Boundary terms in a cluster bound for the two-orbital Kanamori model on the anisotropic triangular lattice at n = 3

Spin-½ electrons move on an infinite two-dimensional lattice. Each site i also has a second orbital, labelled i′. The bond vectors, in the lattice basis, are of two types:
  α (sides): (1,0), (0,1), with t = 1, t′ = 1
  β (one diagonal): (1,1), with t = 0.3, t′ = 0.3
Each site has six bonds.

  H = Σ_bonds [−t T_ij − t′ T_i′j′] + Σ_sites [U d_i + U₂ d_i′ + U′ n_i n_i′ − J_H(2 S_i·S_i′ + (1/2) n_i n_i′ − P_ii′)],

with T_ij = Σ_σ (c†_iσ c_jσ + h.c.), n_i = n_i↑ + n_i↓, d_i = n_i↑ n_i↓, S_i the spin at i and P_ij = c†_i↑ c†_i↓ c_j↓ c_j↑ + h.c. Here U = 4, U₂ = 4, U′ = 3.2 and J_H = 0.4. There are n = 3 electrons per site, and e is the ground-state energy per site.

Take the cluster 00 01 11, with sites numbered 1 to 3 in that order. Sites are named by position, so 10 is the site at (1,0). Which equalities between the means of equivalent operators raise its lower bound on e most, starting from equal weights?

Bounds are rounded outwards (lower ones down, upper ones up). Gaps and percentages come from the printed numbers.

Averaging a ground state over the lattice's symmetries keeps its energy and gives equivalent terms equal means. So if a cluster operator h has the same total coefficient, for each type of term, as one cell of H − μ Σ (n_i + n_i′), then e − 3μ = ⟨h⟩, which is at least the lowest level λ of h over all sectors of particle number and Sᶻ. Each bound has its own best μ, and a cluster's means refer to a mixture of the lowest states of h with the right density. The cluster has the bonds α 12 23, β 13. Equal weights give
  h = −(T_12 + T_1′2′ + T_23 + T_2′3′) − 0.3(T_13 + T_1′3′) + (4/3)(d_1 + d_1′ + d_2 + d_2′ + d_3 + d_3′) + (n_1 n_1′ + n_2 n_2′ + n_3 n_3′) − (4/15)(S_1·S_1′ + S_2·S_2′ + S_3·S_3′) + (2/15)(P_11′ + P_22′ + P_33′) − μ[(1/3)(n_1 + n_1′ + n_2 + n_2′ + n_3 + n_3′)],
and e ≥ 7.2511 at μ ≈ 11.58. The largest sector has 400 states. Some of the means that should agree are (uncertified)
  d_1 0.602, d_2 0.409;
  d_1′ 0.602, d_2′ 0.409;
  n_1 n_1′ 2.428, n_2 n_2′ 1.673;
  n_1 1.586, n_2 1.329;
  n_1′ 1.586, n_2′ 1.329.

Upper bounds come from trial states. Uncorrelated sites, filled at random so as to minimize just the on-site terms, have energy 10. A Hartree–Fock state with no appreciable local spins and about equal densities on all sites gives e ≤ 8.8201. Separate strips holding 11/15 of the bonds, in matrix-product states of bond dimension 50, give e ≤ 9.0820. A gap is the distance from a lower bound to 8.8201, relative to the energy 10 − 8.8201 = 1.1799 gained over the uncorrelated sites.

If operators F and G are equivalent in the lattice, a multiple of F − G may be added to h, and the best one forces ⟨F⟩ = ⟨G⟩. Below, operators are averaged over the permutations generated by (1 3). For the five types of operator whose means disagree most, among simple ones on up to three orbitals, imposing just the most violated relation gives
  n_1 n_1′ − n_2 n_2′, with mean 0.755: e ≥ 7.3946;
  n_1 n_1′ n_2′ − n_1′ n_2 n_2′, with mean 0.523: e ≥ 7.2821;
  n_1 n_1′ n_2 − n_1 n_2 n_2′, with mean 0.523: e ≥ 7.2821;
  n_1 d_1′ − n_2 d_2′, with mean 0.398: e ≥ 7.3119;
  n_1′ d_1 − n_2′ d_2, with mean 0.398: e ≥ 7.3119.
Each step below makes such trials and keeps the best, reoptimizing all coefficients. An arrow is a translation, and ~ another symmetry.
step | F | G | their sites | ⟨F⟩, ⟨G⟩ before | both after | lower bound | its rise as a share of the starting gap
1 | n_1 n_1′ | n_2 n_2′ | 00 → 01 | 2.428, 1.673 | 2.146 | 7.3946 | 9.1%
2 | n_1 T_1′2′ | n_2 T_1′2′ | 00 01 ~ 01 00 | 1.535, 1.436 | 0.929 | 7.4037 | 0.6%
3 | n_2′ d_2 | n_1′ d_1 | 01 → 00 | 0.696, 0.518 | 0.820 | 7.4276 | 1.5%
4 | n_2 d_2′ | n_1 d_1′ | 01 → 00 | 0.662, 0.535 | 0.731 | 7.4951 | 4.3%
5 | n_1′ T_12 | n_2′ T_12 | 00 01 ~ 01 00 | 1.661, 1.587 | 1.503 | 7.5129 | 1.1%
6 | P_22′ | P_11′ | 01 → 00 | −0.002, −0.011 | −0.005 | 7.5136 | 0.04%
7 | n_2 S_1·S_1′ | n_1 S_2·S_2′ | 01 00 ~ 00 01 | 0.014, 0.005 | 0.009 | 7.5140 | 0.03%

At step 5 the largest mismatch, 0.099 between n_1′ n_2 and n_1 n_2′, would have gained 0.0098, against 0.0178 for the one kept. Steps 2, 3, 4, 5 and 7 bring in operators that h did not contain. Rounded to three decimals, the final certificate, at μ = 11.124, adds to h
  1.55(n_1 n_1′ − n_2 n_2′) + 0.473(n_1 T_1′2′ − n_2 T_1′2′) + 1.124(n_2′ d_2 − n_1′ d_1) + 1.124(n_2 d_2′ − n_1 d_1′) + 0.472(n_1′ T_12 − n_2′ T_12) + 0.135(P_22′ − P_11′) + 0.092(n_2 S_1·S_1′ − n_1 S_2·S_2′).
With 0, 1, 2, … electrons the lowest levels are about 0.00, −5.28, −10.83, −15.79, −20.49, −22.63, −24.38, −25.15, −25.74, −25.858, −25.850, −25.50, −24.50. The proved minimum gives e ≥ −25.8580 + 11.124 × 3 = 7.5140.

Optimizing the weights of H's terms imposes 7 relations and gives 7.5148. Whole families (on any orbitals, primed or not), with X_ij = Σ_σ (c†_iσ c_jσ + h.c.) n_i,−σ, Y_ij = Σ_σ (c†_iσ c_jσ + h.c.)(n_i,−σ − n_j,−σ)², S_ij = ½ c†_i σ c_j + h.c. (σ being the Pauli matrices) and R_kij = c†_k↑ c†_k↓ (c_i↓ c_j↑ + c_j↓ c_i↑) + h.c., add to that:
family | more relations | lower bound | share of that gap closed
+ the families on up to two orbitals together | 21 | 7.5150 | 0.02%
+ the families on up to three orbitals together | 59 | 7.5151 | 0.02%
The families n_i d_j, n_k S_i·S_j, d_k S_i·S_j, n_k n_i n_j, S_k·S_ij, n_k T_ij, R_kij, d_i d_j, d_k T_ij, T_ij, n_i n_j, S_i·S_j, P_ij, X_ij and Y_ij, with 59 relations in all, gain next to nothing alone and have no row. The last row took 0.3 s from a warm start, and the seven chosen relations reach 99.6% of its gain over their starting point.

The gap 1.3050 of the best bound splits among the terms of H by the difference of their uncertified means:
term | coefficient per site | mean in the bound | in the best trial state | part of the gap
d_i | 4 | 0.5336 | 0.5625 | 0.116
d_i′ | 4 | 0.5336 | 0.5625 | 0.116
n_i n_i′ | 3 | 2.1650 | 2.2500 | 0.255
S_i·S_i′ | −0.8 | 0.0051 | 0.0000 | 0.004
P_ii′ | 0.4 | −0.0051 | 0.0000 | 0.002
T_ij on α bonds | −2 | 0.9532 | 0.6457 | 0.615
T_i′j′ on α bonds | −2 | 0.9531 | 0.6457 | 0.615
T_ij on β bonds | −0.3 | −0.9500 | −0.2550 | −0.209
T_i′j′ on β bonds | −0.3 | −0.9500 | −0.2550 | −0.209

Result: 7.5151 ≤ e ≤ 8.8201, a gap of 111%. The lower bound comes from adding the families on up to three orbitals together, by a separate certificate that is not shown.